Certified correlations of a spin-(½, ½, 1, ½) Heisenberg strip with four sites and one heptagon per cell

Each cell n ∈ ℤ has spins aₙ, bₙ, cₙ and dₙ of lengths ½, ½, 1 and ½ (ħ = 1), and

H = Σₙ [aₙ·dₙ + bₙ·aₙ₊₁ + aₙ·aₙ₊₁ + cₙ·bₙ₊₁ + dₙ·cₙ₊₁].

Bound the mean of O = aₙ·bₙ, averaged over n, in every ground state, and then other correlations.

Bounds are rounded outwards (lower ones down, upper ones up). Widths come from the printed bounds.

The spectrum of O runs from −0.75 to 0.25. A matrix-product state of bond dimension χ = 48 has energy at most U = −2.6121 per cell. A ground state of H is a trial state for H + tΣₙO, so if that operator's energy is at least L(t), then t⟨O⟩ ≥ L(t) − U.

For t = 2, that operator is the sum of the translates of

K = a₁·d₁ + b₁·a₂ + a₁·a₂ + c₁·b₂ + d₁·c₂ + 1.02 a₁·b₁ + 0.98 a₂·b₂.

The lowest sectors of K begin at −3.167 for total spin ½, −3.157 for 3/2 and −2.145 for 5/2. So ⟨O⟩ ≥ (−3.167 + 2.6121)/2 ≥ −0.278.

Averaged over translations, any state's density matrix on the consecutive sites a₁, b₁, c₁, d₁, a₂, b₂, c₂, d₂, a₃, b₃ (written a₁…b₃) has equal marginals on its first and last six spins. Minimizing the energy over all such matrices, at round values of t picked with hindsight from the optimization below, gives:

t | L(t) | ⟨O⟩
−5 | −3.643 | ≤ 0.207
−2 | −3.011 | ≤ 0.200
−1 | −2.839 | ≤ 0.227
0.5 | −2.690 | ≥ −0.156
1 | −2.703 | ≥ −0.091
2 | −3.023 | ≥ −0.206

With t optimized for each side, and shown rounded, the interval closes as follows. Each row rests on separate certificates, which are not printed. Widths are fractions of the operator's spectral range.

best cluster tried of each length, by L(0) | L(0) | best t (lower, upper) | ⟨O⟩ | width | time
a₁…c₂ | −3.052 | 1.86, −14.5 | −0.256 to 0.243 | 50% | 0.3 s
a₁…d₂ | −2.988 | 1.794, −10.2 | −0.240 to 0.239 | 48% | 0.4 s
a₁…a₃ | −2.749 | 1.07, −3.15 | −0.128 to 0.213 | 34% | 0.6 s
a₁…b₃ | −2.717 | 1.02, −2.5 | −0.090 to 0.198 | 29% | 2 s

Without any U, a₁…b₃ allows −0.75 to 0.25; with U = −1.62499 (χ = 1), −0.661 to 0.25; with U = −1.934 (χ = 2), −0.543 to 0.25; with U = −2.291 (χ = 4), −0.340 to 0.249; with U = −2.559 (χ = 8), −0.139 to 0.216.

The same method bounds other means. The last two columns, from the density matrix that gives L(0) and from the trial state, are uncertified.

operator | spectral range | proved on a₁…b₃ | width | at L(0) | trial state
aₙ·dₙ | 1 | −0.526 to −0.004 | 52% | −0.294 | −0.195
aₙ·aₙ₊₁ | 1 | −0.487 to −0.113 | 37% | −0.322 | −0.350
cₙ·bₙ₊₁ | 1.5 | −1 to −0.662 | 23% | −0.901 | −0.936
aₙ·bₙ | 1 | −0.090 to 0.198 | 29% | 0.084 | 0.071
bₙ·cₙ | 1.5 | −0.263 to 0.359 | 41% | 0.117 | 0.058
aₙ·cₙ | 1.5 | −0.453 to 0.206 | 44% | −0.114 | −0.088
bₙ·dₙ | 1 | −0.194 to 0.173 | 37% | 0.005 | −0.017
dₙ·bₙ₊₁ | 1 | −0.217 to 0.124 | 34% | −0.038 | −0.018
bₙ·bₙ₊₁ | 1 | −0.253 to 0.125 | 38% | −0.066 | −0.033

These averages over n have consequences. The spins cₙ and bₙ₊₁ are entangled for at least some n, as −0.662 < −0.5, the limit for separable states. The signs of ⟨aₙ·bₙ⟩, ⟨bₙ·cₙ⟩, ⟨aₙ·cₙ⟩, ⟨bₙ·dₙ⟩, ⟨dₙ·bₙ₊₁⟩ and ⟨bₙ·bₙ₊₁⟩ stay open.